C₂¹¹⁺ at a bond length of 4, lowest πg state: a lower bound from the local energy, built term by term

An electron moves around two fixed nuclei on the z axis: A, of charge 6, at z = −2, and B, of charge 6, at z = 2. Its distances are a from A and b from B. E is the lowest level with angular momentum 1 about the z axis that is odd in z. In atomic units, without the constant Coulomb energy between A and B,
  H = −∇²/2 + V, with V = −6/a − 6/b.
A large variational calculation gives E ≈ −5.99023 (computed), and the continuum for this symmetry starts at 0. The task is to prove a lower bound without a basis set.

Use the prolate spheroidal coordinates λ = (a + b)/4 and μ = (a − b)/4, and let p = λ² − μ², so that λ ≥ 1, −1 ≤ μ ≤ 1 and V = −6λ/p. The lowest state is unique and has no nodes beyond those that its symmetry forces, so it is χ times a function of λ and μ that is even in μ, where χ = (x + iy)z. As ∇²χ = 0, ∇²(χf) = χΔf, where Δf = ∇²f + 2∇χ·∇f/χ. Then
  |∇λ|² = (λ² − 1)/(4p), |∇μ|² = (1 − μ²)/(4p), ∇λ·∇μ = 0, Δλ = 3λ/(2p) − 1/(2λp), Δμ = 1/(2μp) − 3μ/(2p).

The local energy of φ = χ exp(−S) is
  W = Hφ/φ = V + ΔS/2 − |∇S|²/2.
For any state ψ of this form, integration by parts gives ⟨ψ|H − W|ψ⟩ = ∫|∇ψ − ψ∇φ/φ|²/2 ≥ 0, so E ≥ inf W (Barta's inequality). Here S must be finite inside the region. It may have cusps, but no kink across a surface, which would add a delta function to W. W is concave in the coefficients of S, so optimizing them is a convex problem with one constraint for each configuration, and only a few constraints are active. Adding a multiple of f to S changes W at the rate Δf/2 − ∇S·∇f. It can raise the best bound by at most its coefficient times the sum of these rates, weighted by the active constraints' Lagrange multipliers. Limits are for ε → 0⁺. Where W diverges, the constraint is that its leading coefficient is not negative, and the rates are those of that coefficient. The rates use the printed coefficients. Multipliers and optimized values are only computed. The multipliers add up to 1, apart from those where W diverges, and negligible ones are left out. “Proved” means that W ≥ the bound, with its denominators cleared, was verified rigorously for all configurations by Bernstein subdivision. Proved bounds are rounded down, and the gaps and their percentages come from the bounds and E as printed.

Start with S = αλ, for which
  W = −α/(4λp) − α²(λ² − 1)/(8p) + 3(α − 8)λ/(4p).
With α = 12, E ≥ −18 is proved, which leaves a gap of 12 to the computed E.
At the optimum, the active constraints are:
  (1) λ = 1/ε + 1, μ = 0 (far away, in the midplane): W → −α²/8, multiplier 1
  (2) λ = 1 + ε, μ = 1 (at B): εW → α/4 − 3, multiplier 12

Each new term comes from a scan of simple ones, with constants sized from the variational wave function. Every candidate in turn is added, with all the coefficients roughly optimized, and one is picked by how much of the gap it closes, with a penalty for a long Δf. The other candidates shown are sampled afterwards, favouring those that gain, but leaving out any that beat it or nearly tie. Pairs of the candidates shown are tried too, though some may be skipped. A pair is kept only if it looks clearly better than those tried that include the term picked and have no tiny coefficient. The search also tries dropping a term that it added earlier, or changing any constant in it. These tries are reported only when they are adopted.

Round 1. About 11 candidates are tried for a term βf, including these:
  f = λ/(1 + λ), Δf = (2λ − 1)/(2λ(1 + λ)(λ² − μ²)).
  f = ln(0.5 + λ), Δf = (−2/(λ(0.5 + λ)) + 6λ/(0.5 + λ) − (λ² − 1)/(0.5 + λ)²)/(4p).
  f = μ⁶, Δf = 3(7μ⁴ − 11μ⁶)/(2p).
  f = 1/λ², Δf = −(1/λ⁴ + 3/λ²)/(2p).
  f = μ⁴, Δf = (5μ² − 9μ⁴)/p.
  f = ln(0.5 + λ²), Δf = (2(7λ² − 3)/(0.5 + λ²) + 4(λ² − λ⁴)/(0.5 + λ²)²)/(4p).
With all the coefficients optimized again:
  f | rates at (1), (2) | weighted sum | best β | bound
  λ/(1 + λ) | 0, 0.063 | 0.76 | 3.7 | −15.4
  ln(0.5 + λ) | 0, 0.17 | 2.0 | 2.1 | −15.4
  μ⁶ | 0, −1.5 | −18 | −1.3 | −7.5
  1/λ² | 0, −0.5 | −6 | −0.52 | −15.5
  μ⁴ | 0, −1 | −12 | −1.6 | −7.0
  ln(0.5 + λ²) | 0, 0.33 | 4.0 | 1.8 | −15.4
Keep μ⁴, so that S = αλ + βμ⁴.
With β = −1.6 and α = 7.5, E ≥ −7.05 is proved, which leaves a gap of 1.1.
At the optimum, the active constraints are:
  (1) λ = 11, μ = 1 (on the axis, 20 from B): W = −α²/8 + 181α/2640 − β/60 − 11/20, multiplier 0.54
  (2) λ = 1, μ = 0.87 (between A and B, 0.26 from B): multiplier 0.46
Constraint (1) lies on μ = 1, where
  W = −α²/8 − α/(4λ(λ² − 1)) − 2β/(λ² − 1) + 3(α − 8)λ/(4(λ² − 1)).

Round 2. About 10 candidates are tried for a term γf, including these:
  f = ln(0.5 + λ).
  f = 1/λ².
  f = μ⁴/λ², Δf = (10μ²/λ² − μ⁴/λ⁴ − 21μ⁴/λ²)/(2p).
  f = μ⁶.
With all the coefficients optimized again:
  f | rates at (1), (2) | weighted sum | best γ | bound
  ln(0.5 + λ) | −0.16, 1.4 | 0.56 | 1.3 | −6.70
  1/λ² | 0.0028, −4.1 | −1.9 | −0.18 | −6.71
  μ⁴/λ² | 0.0026, −2.4 | −1.1 | −0.33 | −6.71
  μ⁶ | −0.025, 0.81 | 0.36 | 1.4 | −6.51
Keep μ⁶, so that S = αλ + βμ⁴ + γμ⁶.
With γ = 1.4, β = −3.3 and α = 7.2, E ≥ −6.53 is proved, which leaves a gap of 0.54.
At the optimum, the active constraints are:
  (1) λ = 6, μ = 0.8 (10 from B): multiplier 0.52
  (2) λ = 1, μ = 0.81 (between A and B, 0.38 from B): multiplier 0.48
  (3) λ = 1 + ε, μ = 1 (at B): εW → α/4 − β − 3γ/2 − 3, multiplier 0.63
Constraint (2) lies on λ = 1, where
  W = 3βμ²/2 + 15γμ⁴/4 + (α − 12)/(2(1 − μ²)) + βμ²/(1 − μ²) + 3(γ − 2β)μ⁴/(2(1 − μ²)) − 9γμ⁶/(2(1 − μ²)) − (4βμ³ + 6γμ⁵)²/8.

Round 3. About 9 candidates are tried for a term δf, including these:
  f = μ⁴/λ².
  f = 1/λ².
With all the coefficients optimized again:
  f | rates at (1), (2), (3) | weighted sum | best δ | bound
  μ⁴/λ² | 0.0069, 0.057, −1.5 | −0.91 | −0.15 | −6.42
  1/λ² | 0.016, −2.9, −0.5 | −1.7 | −0.16 | −6.28
Keep 1/λ², so that S = αλ + βμ⁴ + γμ⁶ + δ/λ².
With δ = −0.16, γ = 1.4, β = −3.27 and α = 7.05, E ≥ −6.29 is proved, which leaves a gap of 0.30.
A further scan has too few forms of term left, so stop here.

In all, S = 7.05λ − 3.27μ⁴ + 1.4μ⁶ − 0.16/λ²
gives E ≥ −6.29. The gap is 2.5% of the first one, and 5.0% of the binding energy. Optimized, all the terms give −6.28, and leaving out one that was added earlier would give:
  without μ⁴: −7.18
  without μ⁶: −6.71